The lowest S level of four bosons on a centre of charge 10, by projecting the repulsion

Four identical spinless bosons of unit mass and charge −1 move around a fixed charge Z = 10. In the continuum and in atomic units, H = Σᵢ(pᵢ²/2 − 10/rᵢ) + Σᵢ<ⱼ 1/rᵢⱼ. The sector S has L = 0 and even parity, with multiplets at E₁ ≤ E₂ ≤ …. Enclose E₁.

Bounds and ranges are rounded outwards (lower ends down, upper ends up), with the blocks' levels rounded down. The shares kept and each step's gap come from the printed numbers.

Without repulsion the orbitals lie at −50/n², and S begins with 1s⁴ at −200; 1s³2s at −162.5. So E₁ ≥ −200. As Z → ∞ the lowest level becomes 1s⁴. The hydrogenic Slater integrals of 1s⁴, in units of Z, are F⁰ = 5/8 for 1s².

For a projector P on pair functions, Cauchy–Schwarz gives 1/r₁₂ ≥ P(P r₁₂ P)⁻¹P (Bazley). With a single function this replaces ⟨1/r₁₂⟩ by 1/⟨r₁₂⟩. At Z = 10 the six pairs of 1s⁴ S are:
pair | number | ⟨1/r₁₂⟩ | ⟨r₁₂⟩ | share kept
1s² S | 6 | F⁰ = 6.250 | 0.2188 | 73%
Summed over pairs, that keeps 27.4 of a repulsion of 37.5.

Let P cover all pairs from 1s, so that a boson outside this set feels no repulsion. Lower all omitted orbitals of each l to the first of them, written for instance ≥2s (Fox). This comparison Hamiltonian splits into blocks. The inner block, with all four in the set, has one state, at −172.572. The others have infinitely degenerate levels. Here are the lowest few, one for each symmetry of the core, which is named by its largest component:
1s³ S + ≥2s: −136.286 − 50/4 ≥ −148.786
1s² S + ≥2s, ≥2s: −95.429 − 50/4 − 50/4 ≥ −120.429
No such block undercuts −172.572, so E₁ ≥ −172.572.

Next we add hydrogenic shells or compact orbitals r^(l+j) exp(−20r), j = 0, 1, …, whose one-boson levels are also replaced by lower bounds. Compact (1,1) means one s and one p in all. At each step E₁ lies above the lesser of the two block columns, and below full CI in the same orbitals, all verified in interval arithmetic. Gaps are relative to 35.231, the best CI energy's rise above −200, and times leave out the integrals and the other moves.
step | added | states | inner block's lowest level | lowest other block | CI | gap | seconds | other moves tried, and their gaps
1 | 1s | 1 | −172.572 | S + ≥2s at −148.786 | −162.499 | 29% | 0.06 | –
2 | compact (1,1) | 9 | −167.868 | S + ≥2s at −146.067 | −163.317 | 13% | 0.02 | 2s: 24%
3 | compact (2,2,1) | 64 | −166.137 | S + ≥2s at −145.218 | −164.277 | 5.3% | 0.05 | 2s: 9.6%
4 | compact (3,3,2,1) | 355 | −165.563 | S + ≥2s at −144.960 | −164.632 | 2.6% | 0.2 | 2s: 4.0%; 2p: 5.2%
5 | compact (5,4,3,2) | 1505 | −165.340 | S + ≥2s at −144.857 | −164.758 | 1.7% | 0.4 | 2s: 2.3%; 2p: 2.6%
6 | compact (7,6,5,4,3) | 13683 | −165.160 | S + ≥2s at −144.762 | −164.769 | 1.1% | 1.8 | 2s: 1.6%; 2p: 1.6%
7 | 2p | 15851 | −165.159 | S + ≥2s at −144.761 | −164.769 | 1.1% | 2.0 | 2s: 1.1%
Thus −165.159 ≤ E₁ ≤ −164.769, from step 7.

These diagnostics are uncertified, and use unrounded values. The last CI state's repulsion of 33.0 comes mainly from the pair symmetries below. The fourth column is the share that the projection misses in each step's own CI state. The last is how far the lowest inner level, whichever state that then is, falls if this symmetry's repulsion is dropped.
symmetry | pairs | repulsion | missed at steps 1–7 | fall
S | 6.00 | 32.9 | 27%, 6.7%, 3.1%, 2.1%, 1.7%, 1.2%, 1.2% | 34.8
In all 0.38 is missed, 99.9% of it in S pairs, against a last gap of 0.390. Traces aside, the CI state (in brackets, the inner block's) has 3.998 (3.998) s and 0.002 (0.002) p bosons, and in unscreened orbitals it includes 95.4% (95.6%) 1s⁴.

The S continuum starts at the lowest S level of three bosons, which a separate calculation puts in [−132.06, −132.05]. So E₁ is bound by 32.70 to 33.11. With the inner block's next level in place of its lowest, the lower bound on E₂ first clears −164.769 at step 1, with −148.786, and reaches −144.761 at step 7, which proves E₂ − E₁ ≥ 20.008.

Beyond first order, Δ = E₁ + (2)Z² − 3.75000Z lies in [−2.659, −2.269]. Projection and CI at other charges give:
Z = 6 (1s–2s + 25 compact): E₁ in [−51.957, −51.769], Δ in [−2.457, −2.269]
Z = 18 (1s, 2p + 25 compact): E₁ in [−583.575, −582.771], Δ in [−3.075, −2.271]